Orientation of ²³Na⁶³Cu in 6 kV/cm and 50 GW/cm²

Treat ²³Na⁶³Cu as a rigid linear rotor with B = 4.502 GHz. A static field of 6 kV/cm acts on its dipole of 4.81 D, and a nonresonant laser of 50 GW/cm², polarized along that field, acts on its polarizability anisotropy of 10 Å³ (B3LYP/def2-TZVPPD). The coupling is 0.5034 GHz per D·kV/cm and 0.3163 GHz per Å³·GW/cm². In units of B, rounded, with constants dropped and nuclear spin ignored,

H = J² − 3.23 cos θ − 35.1 cos²θ,

where θ is the angle between axis and field. The angular momentum J has projection M = 1 on the field. Bound the lowest energy E in this sector, and its ⟨cos θ⟩. All claims are about this model, not about experiment.

Bounds, including derived ones and the tabulated min U and max U, are rounded outwards (lower ones down, upper ones up). Slacks come from the printed numbers.

Put c = cos θ and write the state's θ dependence as (1 − c²)^(1/2)f(c). Then H takes f to −(1 − c²)f″ + 4cf′ + (2 − 3.23c − 35.1c²)f. Dropping the derivatives gives E ≥ −36.33, from c = 1. The field-free state f = 1 has ⟨c⟩ = 0 and ⟨c²⟩ = 0.2, so E ≤ −5.02.

For f = exp(∫W dc) the local energy is

U = 2 − 3.23c − 35.1c² + 4cW − (1 − c²)(W′ + W²),

and Barta's inequalities put E between its least and greatest values on [−1, 1]. The least is concave in W, so finding a good polynomial W is a convex problem.

W = 0.8 gives U = 1.36 − 0.03c − 34.46c², with minima −33.1 at c = −1 and −33.1 at c = 1.

W = 1.1 + 4.2c gives U = −3.41 − 8.07c − 30.53c² + 9.24c³ + 17.64c⁴, with minima −17.47 at c = −1 and −17.49 at c = 0.82.

W = 2.733 + 4.318c − 2.066c² gives U ≈ −9.7873 − 11.7682c − 13.3931c² + 29.0482c³ + 3.084c⁴ − 17.842c⁵ + 4.2684c⁶, with minima −16.393 at c = −0.9, −16.392 at c = 0.74 and −16.390 at c = 1.

In the table, Ritz's upper bound uses a polynomial f of one degree more than W. Degree 25 gives E ≤ −16.23110316, which is 11.2 below the field-free state's energy. Slack is the distance from min U up to that bound, relative to 11.2. The moments are those of the dual optimum, an uncertified distribution on the lowest points of U.

degree of W | min U | slack | max U | Ritz | ⟨c⟩ | ⟨c²⟩ | time
0 | −34 | 159% | 2 | −9.5 | 0.000 | 1.000 | 30 ms
1 | −17.5 | 11% | −2 | −13.2 | 0.736 | 0.680 | 40 ms
2 | −16.40 | 1.5% | −8.1 | −15.1 | 0.787 | 0.668 | 70 ms
3 | −16.252 | 0.19% | −7.4 | −15.92 | 0.793 | 0.668 | 100 ms
5 | −16.2390 | 0.071% | −8.5 | −16.2217 | 0.800 | 0.668 | 100 ms
7 | −16.23180 | 0.0062% | −14.8 | −16.23099 | 0.805 | 0.668 | 200 ms
10 | −16.23125 | 0.0013% | −15.64 | −16.23110313 | 0.805 | 0.668 | 500 ms

The state of degree 25 has ⟨c⟩ = 0.805 and ⟨c²⟩ = 0.668. Altogether −16.23125 ≤ E ≤ −16.23110316, or about −73.07 GHz for ²³Na⁶³Cu. Barta's lower bound is closer than Ritz's upper one at degree 1, 2, 3 and 5. The constant W = 3.23/4 would make U flat, and the bound exact, if the cos²θ coupling were W² ≈ 0.652 in place of 35.1.

E is concave in the coupling x = 3.23 of cos θ, with slope −⟨cos θ⟩. Lower bounds on either side (each from its own W), with the Ritz bound at x (rounded up), therefore enclose the slope. W of degree 0 gives E ≥ −36 at x = −26.77 and E ≥ −42 at 33.23, so (−36 + 16)/30 ≤ ⟨cos θ⟩ ≤ (−16 + 42)/30, or −0.7 ≤ ⟨cos θ⟩ ≤ 0.9. W of degree 1 gives E ≥ −15.4 at x = 0.23 and E ≥ −19.8 at 6.23, so (−15.4 + 16.2)/3 ≤ ⟨cos θ⟩ ≤ (−16.2 + 19.8)/3, or 0.26 ≤ ⟨cos θ⟩ ≤ 1.20 (one side is trivial). W of degree 10 gives E ≥ −15.98979 at x = 2.93 and E ≥ −16.47294 at 3.53, so (−15.98979 + 16.2311)/0.3 ≤ ⟨cos θ⟩ ≤ (−16.2311 + 16.47294)/0.3, or 0.8043 ≤ ⟨cos θ⟩ ≤ 0.8062. The mean dipole of ²³Na⁶³Cu along the field is between 3.8686 and 3.8779 D.

Gaps and ratios use the printed bounds unless stated. Intermediate decimals and uncertified values are each rounded from full precision. The final lower bound is the table's at degree 10.